Building the Kantorovich potential of three electrons on 9 sites of a honeycomb lattice

A finite lattice model has three electrons, at most one per site. Along two unit vectors at 60°, the sites are A (1,0), B (0,1), C (2,1), D (0,2), E (1,2), F (3,2), G (1,3), H (0,4), J (0,5):

   A
  B   C
   D E   F
      G
     H
      J

The Coulomb pair energy 36/r is rounded to w = 36, 21, 18, 14, 12, 10, 10, 9, 8 at squared distances r² = 1, 3, 4, 7, 9, 12, 13, 16, 21. The mean occupations are ρ = A 0.1, B 0.25, C 0.1, D 0.95, E 0.25, F 0.05, G 0.15, H 0.25, J 0.9. A plan is a mixture of configurations (lists of occupied sites) with these means, and V is the least mean repulsion of any plan. No quantum state with these occupations has less.

The pair energies are
   B  C  D  E  F  G  H  J
A 36 21 21 18 10 12 10  8
B    18 36 21 10 14 12  9
C       21 36 21 21 14 10
D          36 12 21 18 12
E             18 36 21 14
F                21 14 12
G                   36 21
H                      36

Given any potential u on the sites, call a configuration's repulsion minus its sum of u its net energy. If c is the lowest of the 84 net energies, averaging gives V ≥ c + Σ u_i ρ_i. Start from the Fermi–Amaldi potential, 2/3 of Σ_{j≠i} w_ij ρ_j, rounded: u = A 32, B 39, C 35, D 28, E 46, F 26, G 43, H 44, J 21. The lowest is BEH, with c = 54 − 39 − 46 − 44 = −75, so V ≥ −75 + 92.2 = 17.2.

If every lowest configuration has at most k electrons in a set S, but ρ(S) > k, raising u on S by δ gains δ(ρ(S) − k), until a fuller configuration ties. Each step scans many sets for an S with a large gain. It lists the configurations that are lowest, then one that ties with them soonest and its present net energy.
1. S = DJ has ρ = 1.85 but gets none from BEH. BEJ has 1 there, at 44 − 39 − 46 − 21 = −62, so δ = 13. Now u = (32, 39, 35, 41, 46, 26, 43, 44, 34), c = −75, V ≥ 41.25.
2. S = DHJ has ρ = 2.1 but gets 1 from BEH, BEJ. ADH has 2 there, at 49 − 32 − 41 − 44 = −68, so δ = 7. Now u = (32, 39, 35, 48, 46, 26, 43, 51, 41), c = −82, V ≥ 48.95.
3. S = BDHJ has ρ = 2.35 but gets 2 from ADH, BEH, BEJ. BHJ has 3 there, at 57 − 39 − 51 − 41 = −74, so δ = 8. Now u = (32, 47, 35, 56, 46, 26, 43, 59, 49), c = −98, V ≥ 51.75.
4. S = DE has ρ = 1.2 but gets at most 1 from ADH, BEH, BEJ, BHJ, DHJ. DEJ has 2 there, at 62 − 56 − 46 − 49 = −89, so δ = 9. Now u = (32, 47, 35, 65, 55, 26, 43, 59, 49), c = −107, V ≥ 53.55.
5. S = BDFGJ has ρ = 2.3 but gets at most 2 from ADH, BEH, BEJ, DEJ, DHJ. BDJ has 3 there, at 57 − 47 − 65 − 49 = −104, so δ = 3. Now u = (32, 50, 35, 68, 55, 29, 46, 59, 52), c = −113, V ≥ 54.45.
6. S = ACG has ρ = 0.35 but gets none from BDJ, BEJ, DEJ, DFJ, DHJ. CDJ has 1 there, at 43 − 35 − 68 − 52 = −112, so δ = 1. Now u = (33, 50, 36, 68, 55, 29, 47, 59, 52), c = −113, V ≥ 54.8.
7. S = A has ρ = 0.1 but gets none from BDJ, BEJ, CDJ, DEJ, DFJ, DGJ, DHJ. ADJ has 1 there, at 41 − 33 − 68 − 52 = −112, so δ = 1. Now u = (34, 50, 36, 68, 55, 29, 47, 59, 52), c = −113, V ≥ 54.9.
8. S = ABCDEFGH has ρ = 2.1 but gets 2 from ADJ, BDJ, BEJ, CDJ, DEJ, DFJ, DGJ, DHJ. ADH has 3 there, at 49 − 34 − 68 − 59 = −112, so δ = 1. Now u = (35, 51, 37, 69, 56, 30, 48, 60, 52), c = −115, V ≥ 55.

The lowest configurations can now be mixed into ρ, and such a plan attains the bound:
probability | configuration | repulsion | sum of u
0.2 | BDJ | 36 + 9 + 12 = 57 | 172
0.2 | DEJ | 36 + 12 + 14 = 62 | 177
0.15 | DGJ | 21 + 12 + 21 = 54 | 169
0.15 | DHJ | 18 + 12 + 36 = 66 | 181
0.1 | CDJ | 21 + 10 + 12 = 43 | 158
0.05 | ADH | 21 + 10 + 18 = 49 | 164
0.05 | ADJ | 21 + 8 + 12 = 41 | 156
0.05 | BEJ | 21 + 9 + 14 = 44 | 159
0.05 | DFH | 12 + 18 + 14 = 44 | 159
Hence V = 0.2·57 + 0.2·62 + 0.15·54 + 0.15·66 + 0.1·43 + 0.05·49 + 0.05·41 + 0.05·44 + 0.05·44 = 55, which is 13.9 below the mean field, Σ_{i<j} w_ij ρ_i ρ_j = 68.9. Relative to that 13.9, the gap was 272% initially, 44% after step 2, 10% after step 4, 1.4% after step 6 and 0.72% after step 7.

Since c doesn't depend on ρ, the same u is a tangent bound for every other density:
charge moved | tangent bound | exact | an optimal plan
0.1 from G to A | 55 − 0.1·13 = 53.7 | 53.7 | 0.2 BDJ + 0.2 DEJ + 0.15 ADJ + 0.15 DHJ + 0.1 CDJ + 0.05 ADH + 0.05 BEJ + 0.05 DFH + 0.05 DGJ
0.15 from D to A | 55 − 0.15·34 = 49.9 | 49.9 | 0.2 ADJ + 0.2 BEJ + 0.15 DGJ + 0.15 DHJ + 0.1 CDJ + 0.05 ADH + 0.05 BDJ + 0.05 DEJ + 0.05 DFH
0.45 from D to G | 55 − 0.45·21 = 45.55 | 51.5 | 0.45 DGJ + 0.15 BGJ + 0.1 BEJ + 0.1 CHJ + 0.05 AEH + 0.05 AEJ + 0.05 DFH + 0.05 EHJ
0.6 from J to H | 55 + 0.6·8 = 59.8 | 61.3 | 0.2 BDH + 0.2 DEH + 0.15 DGJ + 0.15 DHJ + 0.1 ADH + 0.1 CDH + 0.05 BEH + 0.05 DFH